What the relaxed density matrices get wrong

Example 1: HOCH₂···H···BeH with H1 1.10 Å from C and 2.57 Å from Be (doublet), in 6-31G

The reacting complex HOCH₂···H···BeH, with H1 1.10 Å from C and 2.57 Å from Be, in a straight line. Its nuclei are fixed at these points, in Å:
H1 0.019 0.389 0.512
C 0.032 0.615 −0.565
O −0.112 −0.548 −1.342
H4 −0.817 1.253 −0.802
H5 0.957 1.151 −0.805
H6 0.624 −1.141 −1.16
Be −0.012 −0.139 3.027
H8 −0.028 −0.401 4.279
We keep 17 electrons in 34 localized ROHF/6-31G orbitals of the doublet, and freeze 6 core electrons. Filled in Hartree–Fock: 1 = σ(H1–C), 2 = σ(C–O), 3 = σ(C–H4), 4 = σ(C–H5), 5 = sp(O), 6 = p(O), 7 = σ(O–H6), 8 = σ(Be–H8). Half filled: 9 = sp(Be). Empty: 10 = σ*(H1–C), 11 = σ*(C–O), 12 = σ*(C–H4), 13 = σ*(C–H5), 14 = σ*(O–H6), 15 = p(Be), 16 = p′(Be), 17 = σ*(Be–H8). Outer (empty, and beyond the valence shells): 18 = s on H1; 19–22 = s, px, py, pz on C; 23–26 = s, px, py, pz on O; 27 = s on H4; 28 = s on H5; 29 = s on H6; 30–33 = s, px, py, pz on Be; 34 = s on H8.

H is the Hamiltonian in these orbitals, defined by its integrals rounded to doubles, and E₀ is its lowest doublet energy, in this finite basis and not the continuum. Energies are in millihartree, measured from the Hartree–Fock energy, rounded to −130.12176 hartree. Hartree–Fock means the solution that our iterations reach, which need not be the lowest. Bounds are proved, rounding errors included, and other numbers are only computed. The bounds are rounded outwards, and the windows between them come from the printed numbers. A solve can stop short of its optimum, usually by under 0.1 millihartree, so two solves of the same program can differ slightly.

A lower bound L comes from a semidefinite program that writes H − L as a sum of squares, plus terms that vanish at this electron number and spin. The P, Q and G conditions supply the squares O†O in which O is a sum of terms a_p a_q (P), of terms a†_p a†_q (Q), or of terms a†_p a_q and a constant (G). The T2′ condition supplies (C + u)†(C + u) + (C + v)(C + v)†, whose three-body parts cancel. Here C is a sum of cubic terms a†_p a_q a_r, and u and v are sums of single annihilators. The T1 condition supplies C†C + CC† with C a sum of terms a_p a_q a_r. We take the state with S_z = S, and call cubic terms doublet or quartet as they change S_z by ½ or 3/2. The quartet part of T2′ has no u or v, so it is plain T2. The dual program minimizes the energy over one- and two-electron density matrices that give the vanishing terms a zero mean and no allowed square a negative one. No real state need have these relaxed density matrices. A square's mean is a quadratic form in its coefficients, so each condition says that this form's matrix has no negative eigenvalue. To write it, we normal-order the terms with respect to Hartree–Fock, and count distinct products of spin-orbital operators as orthonormal.

An upper bound comes from a trial state, for which we try two or more choices of orbitals and starting point, suggested by a rough solve with the whole T2′ doublet, and keep the most promising. Apart from the bound, we compute the state's second-order perturbation correction, from a random sample of its terms if there are too many to sum. After the rough solve, each solve starts near the trial state's density matrices or from an earlier solution, so a relaxed value that hardly affects the lower bound can stay too close to the trial state's.

A selected-CI trial state of about 2 million determinants in localized orbitals gives E₀ ≤ −262.3, and second-order perturbation theory would lower its energy by 2.4. In the tables of lower bounds, each row adds its own conditions to P, Q and G. T2′ there means its doublet part. Some rows restrict the index triples pqr of C, but not u and v. Occupied means filled or half filled in Hartree–Fock, and outer orbitals are the empty ones beyond the valence shells. Before the bound comes the lowest eigenvalue of the added matrix at the relaxed density matrices of P, Q and G, in thousandths. A negative eigenvalue is a violation, and any above −0.05 is shown as 0.
conditions | T2′ triples | lowest eigenvalue | E₀ ≥ | window
(a) P, Q and G alone | 0 | – | −326.7 | 64.4
(b) T1 | – | −9.8 | −307.8 | 45.5
(c) T2′ with at least two indices occupied | 6804 | −23.3 | −289.9 | 27.6
(d) T2′ in full | 39304 | −30.8 | −266.2 | 3.9

To see how each relaxation gets below the truth, we compare its density matrices with the trial state's, which are themselves only approximate. Write H as its Hartree–Fock energy plus the Fock operator and the repulsion, both normal-ordered with respect to Hartree–Fock. The class (pq|rs) holds the repulsion's terms that move one electron from q to p and another from s to r, and their adjoints, where f is a filled spin orbital and e an empty one. These are their means.
part of H | trial state | (a) | (b) | (c) | (d)
Fock operator | 315.6 | 431.9 | 406.8 | 398.5 | 332.2
(fe|fe), double excitations | −513.7 | −647.6 | −610.2 | −571.4 | −525.9
(fe|ef), exchange between a hole and a particle | 89.9 | 124.3 | 114.4 | 111.5 | 93.2
(ff|ee), attraction between a hole and a particle | −298.6 | −788.7 | −685.5 | −473.9 | −317.4
(ff|ff), scattering of two holes | 77.3 | 287.8 | 257.0 | 137.5 | 82.3
(ee|ee), scattering of two particles | 79.3 | 291.5 | 235.6 | 146.2 | 84.3
(ff|fe), a hole making a particle–hole pair | −4.3 | −15.9 | −21.8 | −13.0 | −5.4
(ee|fe), a particle making a particle–hole pair | −7.9 | −10.0 | −4.0 | −25.3 | −9.4
total, before rounding | −262.4 | −326.7 | −307.8 | −289.9 | −266.1

The Fock operator charges for moving electrons. These are the changes in occupation from Hartree–Fock, in thousandths, for some of the orbitals.
orbital | trial state | (a) | (b) | (c) | (d)
1 σ(H1–C) | −28 | −40 | −39 | −36 | −30
2 σ(C–O) | −33 | −40 | −39 | −36 | −35
3 σ(C–H4) | −28 | −38 | −37 | −33 | −30
4 σ(C–H5) | −28 | −40 | −38 | −36 | −30
5 sp(O) | −19 | −32 | −30 | −26 | −21
6 p(O) | −21 | −51 | −44 | −50 | −23
7 σ(O–H6) | −27 | −34 | −33 | −31 | −29
8 σ(Be–H8) | −41 | −44 | −44 | −46 | −43
9 sp(Be) | −8 | −12 | −12 | −20 | −9
10 σ*(H1–C) | 23 | 33 | 29 | 30 | 24
11 σ*(C–O) | 32 | 44 | 45 | 47 | 34
12 σ*(C–H4) | 22 | 32 | 28 | 29 | 23
13 σ*(C–H5) | 24 | 34 | 30 | 31 | 25
14 σ*(O–H6) | 25 | 34 | 35 | 34 | 26
15 p(Be) | 13 | 18 | 18 | 17 | 14
17 σ*(Be–H8) | 17 | 20 | 19 | 20 | 18
18 outer s(H1) | 2.2 | 3.5 | 3.6 | 3.3 | 2.4
19 outer s(C) | 1.5 | 2.5 | 2.6 | 2.3 | 1.6
20 outer px(C) | 4.4 | 7.3 | 7.0 | 6.8 | 4.8
23 outer s(O) | 5.9 | 8.5 | 7.5 | 7.3 | 6.2
24 outer px(O) | 11 | 13 | 12 | 12 | 11
30 outer s(Be) | 2.2 | 3.0 | 3.0 | 3.0 | 2.5
31 outer px(Be) | 0.2 | 0.4 | 0.4 | 0.4 | 0.3

Next we sort the amplitudes ⟨a†_a↑ a†_b↓ a_j↓ a_i↑⟩ of the double excitations by their size in the trial state. The entries are the sums of their squares, in thousandths.
size (leaving out those under 0.0003) | number | trial state | (a) | (b) | (c) | (d)
over 0.03 | 12 | 52.4 | 72.3 | 63.3 | 60.0 | 53.8
0.01 to 0.03 | 122 | 26.5 | 40.6 | 36.9 | 33.3 | 27.6
0.003 to 0.01 | 570 | 15.9 | 46.7 | 31.8 | 22.8 | 17.2
0.001 to 0.003 | 1631 | 5.16 | 25.5 | 16.8 | 9.74 | 6.00
0.0003 to 0.001 | 4399 | 1.43 | 15.2 | 8.49 | 3.48 | 1.88

Last, in each class, some of the single means that P, Q and G get most wrong. Each is of a†_p↑ a†_r↓ a_s↓ a_q↑, normal-ordered and in thousandths, and comes after its coefficient (pq|rs) in H.

Double excitations:
p,q,r,s | (pq|rs) | trial state | (a) | (b) | (c) | (d)
1,10,1,10: σ(H1–C), σ*(H1–C), σ(H1–C), σ*(H1–C) | 159 | −80.8 | −99.5 | −90.2 | −85.8 | −81.2
1,12,2,13: σ(H1–C), σ*(C–H4), σ(C–O), σ*(C–H5) | −8 | 3.7 | 22.2 | 13.1 | 6.0 | 4.0
1,11,3,13: σ(H1–C), σ*(C–O), σ(C–H4), σ*(C–H5) | −11 | 6.3 | 28.6 | 14.8 | 10.9 | 6.8
1,12,4,11: σ(H1–C), σ*(C–H4), σ(C–H5), σ*(C–O) | −11 | 6.2 | 28.4 | 14.7 | 10.6 | 6.7
3,12,3,12: σ(C–H4), σ*(C–H4), σ(C–H4), σ*(C–H4) | 159 | −83.8 | −102.9 | −93.2 | −89.2 | −84.3
3,10,4,11: σ(C–H4), σ*(H1–C), σ(C–H5), σ*(C–O) | 11 | −6.0 | −29.4 | −15.3 | −10.4 | −6.5
4,10,2,12: σ(C–H5), σ*(H1–C), σ(C–O), σ*(C–H4) | 8 | −3.6 | −22.5 | −13.5 | −6.0 | −4.0
4,13,4,13: σ(C–H5), σ*(C–H5), σ(C–H5), σ*(C–H5) | 158 | −83.8 | −103.1 | −93.2 | −89.1 | −84.3

Exchange between a hole and a particle:
p,q,r,s | (pq|rs) | trial state | (a) | (b) | (c) | (d)
2,11,10,6: σ(C–O), σ*(C–O), σ*(H1–C), p(O) | 24 | 1.6 | 3.3 | 2.6 | 2.2 | 1.7
2,11,13,6: σ(C–O), σ*(C–O), σ*(C–H5), p(O) | 26 | 1.7 | 3.3 | 2.6 | 2.3 | 1.8
9,17,10,1: sp(Be), σ*(Be–H8), σ*(H1–C), σ(H1–C) | −9 | −0.5 | −2.0 | −1.5 | −0.8 | −0.5

Attraction between a hole and a particle:
p,q,r,s | (pq|rs) | trial state | (a) | (b) | (c) | (d)
9,9,11,11: sp(Be), sp(Be), σ*(C–O), σ*(C–O) | 168 | −0.3 | −9.7 | −9.0 | −2.7 | −0.4
11,11,1,1: σ*(C–O), σ*(C–O), σ(H1–C), σ(H1–C) | 433 | −1.0 | −9.5 | −6.8 | −3.6 | −1.2
11,11,4,4: σ*(C–O), σ*(C–O), σ(C–H5), σ(C–H5) | 433 | −1.0 | −9.3 | −6.6 | −3.5 | −1.1

Scattering of two holes:
p,q,r,s | (pq|rs) | trial state | (a) | (b) | (c) | (d)
8,8,6,6: σ(Be–H8), σ(Be–H8), p(O), p(O) | 99 | 0.1 | 10.2 | 6.2 | 3.7 | 0.2
9,9,1,1: sp(Be), sp(Be), σ(H1–C), σ(H1–C) | 239 | 0.7 | 9.9 | 9.0 | 4.0 | 1.0
9,9,6,6: sp(Be), sp(Be), p(O), p(O) | 145 | 0.2 | 13.8 | 9.5 | 11.6 | 0.4

Scattering of two particles:
p,q,r,s | (pq|rs) | trial state | (a) | (b) | (c) | (d)
10,10,11,11: σ*(H1–C), σ*(H1–C), σ*(C–O), σ*(C–O) | 438 | 0.8 | 7.4 | 4.5 | 2.0 | 0.9
13,13,11,11: σ*(C–H5), σ*(C–H5), σ*(C–O), σ*(C–O) | 444 | 0.9 | 7.2 | 4.5 | 2.2 | 1.0

A hole making a particle–hole pair:
p,q,r,s | (pq|rs) | trial state | (a) | (b) | (c) | (d)
2,11,6,6: σ(C–O), σ*(C–O), p(O), p(O) | −174 | 0.4 | 3.0 | 2.2 | 2.6 | 0.5
6,17,1,6: p(O), σ*(Be–H8), σ(H1–C), p(O) | 0 | 0.0 | −2.4 | −0.4 | 0.0 | 0.0
6,9,9,6: p(O), sp(Be), sp(Be), p(O) | 1 | 0.0 | 4.6 | 2.8 | 3.9 | 0.1
6,9,17,6: p(O), sp(Be), σ*(Be–H8), p(O) | 0 | 0.0 | 2.6 | 0.6 | 0.4 | 0.0

A particle making a particle–hole pair:
p,q,r,s | (pq|rs) | trial state | (a) | (b) | (c) | (d)
1,10,9,10: σ(H1–C), σ*(H1–C), sp(Be), σ*(H1–C) | −15 | −1.0 | −2.9 | −2.5 | −2.1 | −1.2
8,15,9,15: σ(Be–H8), p(Be), sp(Be), p(Be) | 24 | −2.2 | −4.0 | −3.9 | −3.8 | −2.5
9,17,9,9: sp(Be), σ*(Be–H8), sp(Be), sp(Be) | −43 | 1.7 | 3.5 | 3.1 | 2.5 | 2.0

With P, Q and G alone, 14 of the 24 errors here that have a nonzero coefficient lower the energy. Over whole classes, that relaxation's errors are 116.3 in the Fock operator, −133.9 in the double excitations, 34.4 in the exchange, −490.1 + 210.5 + 212.2 = −67.4 in the attraction and scattering together, and −11.6 − 2.1 = −13.7 in the last two classes.

Example 2: Br···H···PH₂ with H1 1.52 Å from Br and 1.78 Å from P (doublet), in 6-31G

The definitions and methods carry over from above, with every symbol now referring to this example.

The reacting complex Br···H···PH₂, with H1 1.52 Å from Br and 1.78 Å from P, in a straight line. Its nuclei are fixed at these points, in Å:
H1 0.43 0.048 0
Br −1.09 0.005 0
P 2.209 0.099 0
H4 2.291 −0.859 −1
H5 2.291 −0.859 1
We keep 15 electrons in 27 localized ROHF/6-31G orbitals of the doublet, and freeze 38 core electrons. Filled in Hartree–Fock: 1 = σ(H1–Br), 2 = s(Br), 3 = pz(Br), 4 = p(Br), 5 = sp(P), 6 = σ(P–H4), 7 = σ(P–H5). Half filled: 8 = p(Br) + p(P). Empty: 9 = σ*(Br–H1–P), 10 = σ*(P–H4), 11 = σ*(P–H5). Outer (empty, and beyond the valence shells): 12 = s on H1; 13–21 = s, px, py, pz, dxy, dyz, dz², dxz, dx²−y² on Br; 22–25 = s, px, py, pz on P; 26 = s on H4; 27 = s on H5.

Energies are in millihartree, measured from the Hartree–Fock energy, rounded to −2914.40656 hartree.

We take the state with S_z = S, and use the terms of T2′ that change S_z by ½.

A selected-CI trial state of about 2 million determinants in localized orbitals gives E₀ ≤ −129.2, and second-order perturbation theory would lower its energy by 0.18.
conditions | T2′ triples | lowest eigenvalue | E₀ ≥ | window
(a) P, Q and G alone | 0 | – | −163.5 | 34.3
(b) T2′ with p empty and q and r occupied, or the reverse | 4104 | −10.6 | −155.0 | 25.8
(c) T2′ with at most one outer index | 7139 | −26.9 | −136.3 | 7.1
(d) T2′ in full | 19683 | −28.9 | −130.2 | 1.0

part of H | trial state | (a) | (b) | (c) | (d)
Fock operator | 167.8 | 230.8 | 227.9 | 188.1 | 172.1
(fe|fe), double excitations | −246.6 | −313.4 | −294.2 | −260.9 | −248.8
(fe|ef), exchange between a hole and a particle | 33.7 | 50.1 | 49.3 | 37.4 | 34.1
(ff|ee), attraction between a hole and a particle | −164.2 | −408.7 | −388.6 | −206.6 | −170.4
(ff|ff), scattering of two holes | 43.5 | 148.3 | 138.2 | 58.1 | 45.2
(ee|ee), scattering of two particles | 41.8 | 142.5 | 132.3 | 56.7 | 43.5
(ff|fe), a hole making a particle–hole pair | −3.9 | −10.5 | −15.8 | −6.4 | −4.3
(ee|fe), a particle making a particle–hole pair | −1.5 | −2.5 | −3.9 | −2.7 | −1.6
total, before rounding | −129.3 | −163.5 | −154.9 | −136.3 | −130.2

These are the changes in occupation from Hartree–Fock, in thousandths, for some of the orbitals.
orbital | trial state | (a) | (b) | (c) | (d)
1 σ(H1–Br) | −39 | −44 | −45 | −41 | −40
2 s(Br) | −13 | −16 | −16 | −13 | −13
3 pz(Br) | −12 | −24 | −22 | −16 | −13
4 p(Br) | −12 | −25 | −24 | −17 | −13
5 sp(P) | −29 | −52 | −57 | −35 | −31
6 σ(P–H4) | −31 | −39 | −41 | −33 | −32
8 p(Br) + p(P) | 3 | 14 | 25 | −1 | 3
9 σ*(Br–H1–P) | 41 | 50 | 50 | 45 | 42
10 σ*(P–H4) | 32 | 41 | 42 | 34 | 33
12 outer s(H1) | 2.4 | 3.5 | 3.3 | 3.1 | 2.5
13 outer s(Br) | 7 | 12 | 11 | 9 | 7
14 outer px(Br) | 4.1 | 7.5 | 6.8 | 5.4 | 4.3
17 outer dxy(Br) | 0.3 | 0.4 | 0.4 | 0.4 | 0.3
22 outer s(P) | 4.4 | 7.2 | 6.5 | 5.8 | 4.5
23 outer px(P) | 4.6 | 8.4 | 7.7 | 5.8 | 4.9

Next we sort the amplitudes ⟨a†_a↑ a†_b↓ a_j↓ a_i↑⟩ of the double excitations by their size in the trial state.
size (leaving out those under 0.0003) | number | trial state | (a) | (b) | (c) | (d)
over 0.03 | 10 | 38.3 | 51.5 | 47.8 | 39.7 | 38.5
0.01 to 0.03 | 78 | 22.2 | 39.8 | 35.9 | 25.3 | 22.7
0.003 to 0.01 | 419 | 12.5 | 34.2 | 25.8 | 15.1 | 12.9
0.001 to 0.003 | 817 | 2.47 | 13.3 | 7.33 | 3.36 | 2.62
0.0003 to 0.001 | 1780 | 0.61 | 6.6 | 2.5 | 0.92 | 0.68

Last, in each class, some of the single means that P, Q and G get most wrong.

Double excitations:
p,q,r,s | (pq|rs) | trial state | (a) | (b) | (c) | (d)
3,13,3,13: pz(Br), outer s(Br), pz(Br), outer s(Br) | 24 | −19.3 | −39.3 | −30.7 | −22.0 | −19.8
4,13,4,13: p(Br), outer s(Br), p(Br), outer s(Br) | 24 | −19.3 | −38.9 | −30.4 | −22.0 | −19.8
5,10,5,10: sp(P), σ*(P–H4), sp(P), σ*(P–H4) | 42 | −33.7 | −51.8 | −48.8 | −36.1 | −34.0
5,11,5,10: sp(P), σ*(P–H5), sp(P), σ*(P–H4) | −19 | 18.7 | 38.3 | 27.3 | 19.8 | 19.0
5,9,7,10: sp(P), σ*(Br–H1–P), σ(P–H5), σ*(P–H4) | −3 | 3.3 | 20.3 | 6.3 | 3.9 | 3.5

Exchange between a hole and a particle:
p,q,r,s | (pq|rs) | trial state | (a) | (b) | (c) | (d)
5,9,8,5: sp(P), σ*(Br–H1–P), [p(Br) + p(P)], sp(P) | −13 | 0.1 | 2.1 | 2.6 | 0.4 | 0.2
6,10,11,7: σ(P–H4), σ*(P–H4), σ*(P–H5), σ(P–H5) | 17 | 0.4 | −1.2 | −0.2 | 0.5 | 0.4

Attraction between a hole and a particle:
p,q,r,s | (pq|rs) | trial state | (a) | (b) | (c) | (d)
5,5,8,8: sp(P), sp(P), [p(Br) + p(P)], [p(Br) + p(P)] | 369 | −1.4 | −14.2 | −14.3 | −2.8 | −1.7
9,9,5,5: σ*(Br–H1–P), σ*(Br–H1–P), sp(P), sp(P) | 280 | −2.7 | −11.5 | −11.5 | −4.1 | −3.0

Scattering of two holes:
p,q,r,s | (pq|rs) | trial state | (a) | (b) | (c) | (d)
5,5,1,1: sp(P), sp(P), σ(H1–Br), σ(H1–Br) | 247 | 1.0 | 8.1 | 8.3 | 1.9 | 1.2
5,5,3,3: sp(P), sp(P), pz(Br), pz(Br) | 161 | 0.1 | 7.8 | 6.6 | 0.8 | 0.2
5,5,5,5: sp(P), sp(P), sp(P), sp(P) | 506 | 6.7 | 16.8 | 15.1 | 8.0 | 6.8

Scattering of two particles:
p,q,r,s | (pq|rs) | trial state | (a) | (b) | (c) | (d)
9,9,8,8: σ*(Br–H1–P), σ*(Br–H1–P), [p(Br) + p(P)], [p(Br) + p(P)] | 298 | 8.8 | 15.4 | 17.4 | 10.1 | 9.2
11,11,8,8: σ*(P–H5), σ*(P–H5), [p(Br) + p(P)], [p(Br) + p(P)] | 322 | 1.5 | 10.1 | 12.4 | 2.2 | 1.6

A hole making a particle–hole pair:
p,q,r,s | (pq|rs) | trial state | (a) | (b) | (c) | (d)
8,9,4,4: [p(Br) + p(P)], σ*(Br–H1–P), p(Br), p(Br) | 75 | −0.3 | −2.3 | −3.1 | −0.8 | −0.3
8,9,5,5: [p(Br) + p(P)], σ*(Br–H1–P), sp(P), sp(P) | −69 | −0.2 | 2.0 | 3.1 | 0.1 | −0.1

A particle making a particle–hole pair:
p,q,r,s | (pq|rs) | trial state | (a) | (b) | (c) | (d)
1,9,8,9: σ(H1–Br), σ*(Br–H1–P), [p(Br) + p(P)], σ*(Br–H1–P) | 5 | 4.6 | 7.1 | 6.6 | 4.8 | 4.7
5,11,8,8: sp(P), σ*(P–H5), [p(Br) + p(P)], [p(Br) + p(P)] | 10 | 0.0 | −2.6 | −2.7 | −0.1 | −0.1
8,9,8,9: [p(Br) + p(P)], σ*(Br–H1–P), [p(Br) + p(P)], σ*(Br–H1–P) | 53 | 0.1 | −2.1 | −2.5 | 0.1 | 0.0
9,9,6,10: σ*(Br–H1–P), σ*(Br–H1–P), σ(P–H4), σ*(P–H4) | 28 | 0.1 | 2.0 | 2.7 | 0.2 | 0.1

With P, Q and G alone, 13 of the 20 errors here that have a nonzero coefficient lower the energy. Over whole classes, that relaxation's errors are 63.0 in the Fock operator, −66.8 in the double excitations, 16.4 in the exchange, −244.5 + 104.8 + 100.7 = −39.0 in the attraction and scattering together, and −6.6 − 1.0 = −7.6 in the last two classes.

Example 3: CaN⁺ at 2.85 Å (triplet), in 6-31G

The definitions and methods carry over from above, with every symbol now referring to this example.

CaN⁺, with its nuclei 2.85 Å apart along z. We keep 6 electrons in 16 localized ROHF/6-31G orbitals of the triplet, and freeze 20 core electrons. Filled in Hartree–Fock: 1 = σ(Ca–N), 2 = s(N). Half filled: 3 = px(N), 4 = py(N). Empty: 5 = sp(Ca), 6 = px(Ca), 7 = py(Ca), 8 = σ*(Ca–N). Outer (empty, and beyond the valence shells): 9–12 = s, px, py, pz on Ca; 13–16 = s, px, py, pz on N.

H is the Hamiltonian in these orbitals, defined by its integrals rounded to doubles, and E₀ is its lowest triplet energy, in this finite basis and not the continuum. Energies are in millihartree, measured from the Hartree–Fock energy, rounded to −730.82416 hartree.

The T1 condition supplies C†C + CC† with C a sum of terms a_p a_q a_r. We take the state with S_z = S, and call cubic terms doublet or quartet as they change S_z by ½ or 3/2. The quartet part of T2′ has no u or v, so it is plain T2.

A selected-CI trial state of about 20,000 determinants in natural orbitals gives E₀ ≤ −122.0, and second-order perturbation theory would lower its energy by less than 0.01. In the tables of lower bounds, each row adds its own conditions to P, Q and G. T2′ there means its doublet part.
conditions | T2′ triples | lowest eigenvalue | E₀ ≥ | window
(a) P, Q and G alone | 0 | – | −132.4 | 10.4
(b) T1 | – | −3.3 | −130.1 | 8.1
(c) T2′ with p empty and q and r occupied, or the reverse | 768 | −1.0 | −131.8 | 9.8
(d) T2′ in full | 4096 | −12.1 | −122.5 | 0.5

part of H | trial state | (a) | (b) | (c) | (d)
Fock operator | 267.1 | 283.8 | 280.5 | 283.5 | 266.7
(fe|fe), double excitations | −148.2 | −164.8 | −161.0 | −163.1 | −149.2
(fe|ef), exchange between a hole and a particle | 64.5 | 70.2 | 68.8 | 70.5 | 64.4
(ff|ee), attraction between a hole and a particle | −459.4 | −498.0 | −491.2 | −495.7 | −458.2
(ff|ff), scattering of two holes | 130.0 | 145.8 | 144.2 | 144.8 | 129.7
(ee|ee), scattering of two particles | 80.3 | 95.5 | 91.9 | 94.5 | 80.4
(ff|fe), a hole making a particle–hole pair | −58.9 | −64.0 | −62.9 | −64.9 | −58.7
(ee|fe), a particle making a particle–hole pair | 2.7 | −0.9 | −0.5 | −1.1 | 2.5
total, before rounding | −122.1 | −132.3 | −130.1 | −131.7 | −122.4

These are the changes in occupation from Hartree–Fock, in thousandths, for some of the orbitals.
orbital | trial state | (a) | (b) | (c) | (d)
1 σ(Ca–N) | −500 | −501 | −502 | −503 | −496
2 s(N) | −87 | −95 | −93 | −95 | −87
3 px(N) | −6.8 | −6.3 | −6.6 | −6.3 | −7.0
5 sp(Ca) | 140 | 142 | 142 | 142 | 139
6 px(Ca) | 1.9 | 3.3 | 3.9 | 3.2 | 2.1
8 σ*(Ca–N) | 409 | 405 | 406 | 407 | 407
9 outer s(Ca) | 9.6 | 9.4 | 9.5 | 9.5 | 9.6
10 outer px(Ca) | 0.1 | 0.1 | 0.2 | 0.1 | 0.1
13 outer s(N) | 10 | 12 | 11 | 12 | 10
14 outer px(N) | 6.8 | 8.7 | 8.0 | 8.7 | 6.9

Next we sort the amplitudes ⟨a†_a↑ a†_b↓ a_j↓ a_i↑⟩ of the double excitations by their size in the trial state.
size (leaving out those under 0.0003) | number | trial state | (a) | (b) | (c) | (d)
over 0.03 | 17 | 122 | 120 | 120 | 119 | 122
0.01 to 0.03 | 43 | 15.0 | 20.3 | 19.1 | 19.8 | 15.2
0.003 to 0.01 | 92 | 3.15 | 4.56 | 4.37 | 4.40 | 3.23
0.001 to 0.003 | 98 | 0.37 | 0.85 | 0.78 | 0.71 | 0.38
0.0003 to 0.001 | 76 | 0.033 | 0.19 | 0.13 | 0.17 | 0.036

Last, in each class, some of the single means that P, Q and G get most wrong.

Double excitations:
p,q,r,s | (pq|rs) | trial state | (a) | (b) | (c) | (d)
2,5,1,8: s(N), sp(Ca), σ(Ca–N), σ*(Ca–N) | −21 | 27.7 | 34.8 | 34.1 | 33.9 | 27.7
2,7,2,4: s(N), py(Ca), s(N), py(N) | −14 | 8.2 | 16.9 | 14.0 | 16.1 | 8.7
2,8,2,8: s(N), σ*(Ca–N), s(N), σ*(Ca–N) | 41 | −28.3 | −36.1 | −33.1 | −35.4 | −28.6
4,13,2,15: py(N), outer s(N), s(N), outer py(N) | 33 | −13.2 | −20.2 | −19.1 | −18.9 | −13.6
15,2,4,2: outer py(N), s(N), py(N), s(N) | −37 | 16.8 | 28.3 | 27.1 | 29.3 | 17.0

Exchange between a hole and a particle:
p,q,r,s | (pq|rs) | trial state | (a) | (b) | (c) | (d)
4,7,5,1: py(N), py(Ca), sp(Ca), σ(Ca–N) | 1 | 2.5 | 5.2 | 5.0 | 5.0 | 2.6
6,3,1,8: px(Ca), px(N), σ(Ca–N), σ*(Ca–N) | 20 | 4.9 | 8.9 | 8.5 | 8.6 | 5.1
7,4,1,8: py(Ca), py(N), σ(Ca–N), σ*(Ca–N) | 20 | 4.9 | 8.9 | 8.5 | 8.6 | 5.1
13,2,1,8: outer s(N), s(N), σ(Ca–N), σ*(Ca–N) | 61 | −2.1 | −5.1 | −3.6 | −4.7 | −2.0

Attraction between a hole and a particle:
p,q,r,s | (pq|rs) | trial state | (a) | (b) | (c) | (d)
8,8,1,1: σ*(Ca–N), σ*(Ca–N), σ(Ca–N), σ(Ca–N) | 335 | −168.0 | −165.4 | −165.6 | −165.9 | −167.1
8,8,2,2: σ*(Ca–N), σ*(Ca–N), s(N), s(N) | 345 | −22.9 | −25.6 | −26.0 | −25.5 | −22.6

Scattering of two holes:
p,q,r,s | (pq|rs) | trial state | (a) | (b) | (c) | (d)
1,1,1,1: σ(Ca–N), σ(Ca–N), σ(Ca–N), σ(Ca–N) | 466 | 105.6 | 107.3 | 106.3 | 108.1 | 105.1
2,2,1,1: s(N), s(N), σ(Ca–N), σ(Ca–N) | 478 | 11.2 | 14.4 | 13.6 | 14.3 | 11.4
2,2,2,2: s(N), s(N), s(N), s(N) | 693 | 5.6 | 11.0 | 9.9 | 11.0 | 5.7
3,3,1,1: px(N), px(N), σ(Ca–N), σ(Ca–N) | 482 | 50.7 | 52.0 | 51.7 | 51.4 | 50.4

Scattering of two particles:
p,q,r,s | (pq|rs) | trial state | (a) | (b) | (c) | (d)
6,8,3,8: px(Ca), σ*(Ca–N), px(N), σ*(Ca–N) | 1 | −0.3 | 1.9 | 1.3 | 1.9 | 0.0
7,8,4,8: py(Ca), σ*(Ca–N), py(N), σ*(Ca–N) | 1 | −0.3 | 1.9 | 1.3 | 1.9 | 0.0
14,14,3,3: outer px(N), outer px(N), px(N), px(N) | 561 | 0.4 | 1.8 | 1.4 | 1.7 | 0.4

A hole making a particle–hole pair:
p,q,r,s | (pq|rs) | trial state | (a) | (b) | (c) | (d)
2,5,1,1: s(N), sp(Ca), σ(Ca–N), σ(Ca–N) | 30 | −15.7 | −18.8 | −19.5 | −19.3 | −15.3
2,8,2,1: s(N), σ*(Ca–N), s(N), σ(Ca–N) | −49 | 16.5 | 21.6 | 19.9 | 21.9 | 16.5
2,16,2,1: s(N), outer pz(N), s(N), σ(Ca–N) | 23 | −10.1 | −15.2 | −14.2 | −15.1 | −10.0

A particle making a particle–hole pair:
p,q,r,s | (pq|rs) | trial state | (a) | (b) | (c) | (d)
1,7,8,4: σ(Ca–N), py(Ca), σ*(Ca–N), py(N) | 3 | 0.5 | −2.0 | −0.9 | −2.0 | 0.2
5,2,8,8: sp(Ca), s(N), σ*(Ca–N), σ*(Ca–N) | 18 | 14.5 | 17.5 | 17.8 | 17.4 | 14.3
8,5,8,1: σ*(Ca–N), sp(Ca), σ*(Ca–N), σ(Ca–N) | 11 | −13.5 | −11.0 | −11.9 | −11.8 | −13.4
14,1,3,8: outer px(N), σ(Ca–N), px(N), σ*(Ca–N) | 7 | −0.2 | −2.4 | −1.0 | −2.2 | −0.3

With P, Q and G alone, 12 of the 25 errors here that have a nonzero coefficient lower the energy. Over whole classes, that relaxation's errors are 16.7 in the Fock operator, −16.6 in the double excitations, 5.7 in the exchange, −38.6 + 15.8 + 15.2 = −7.6 in the attraction and scattering together, and −5.1 − 3.6 = −8.7 in the last two classes.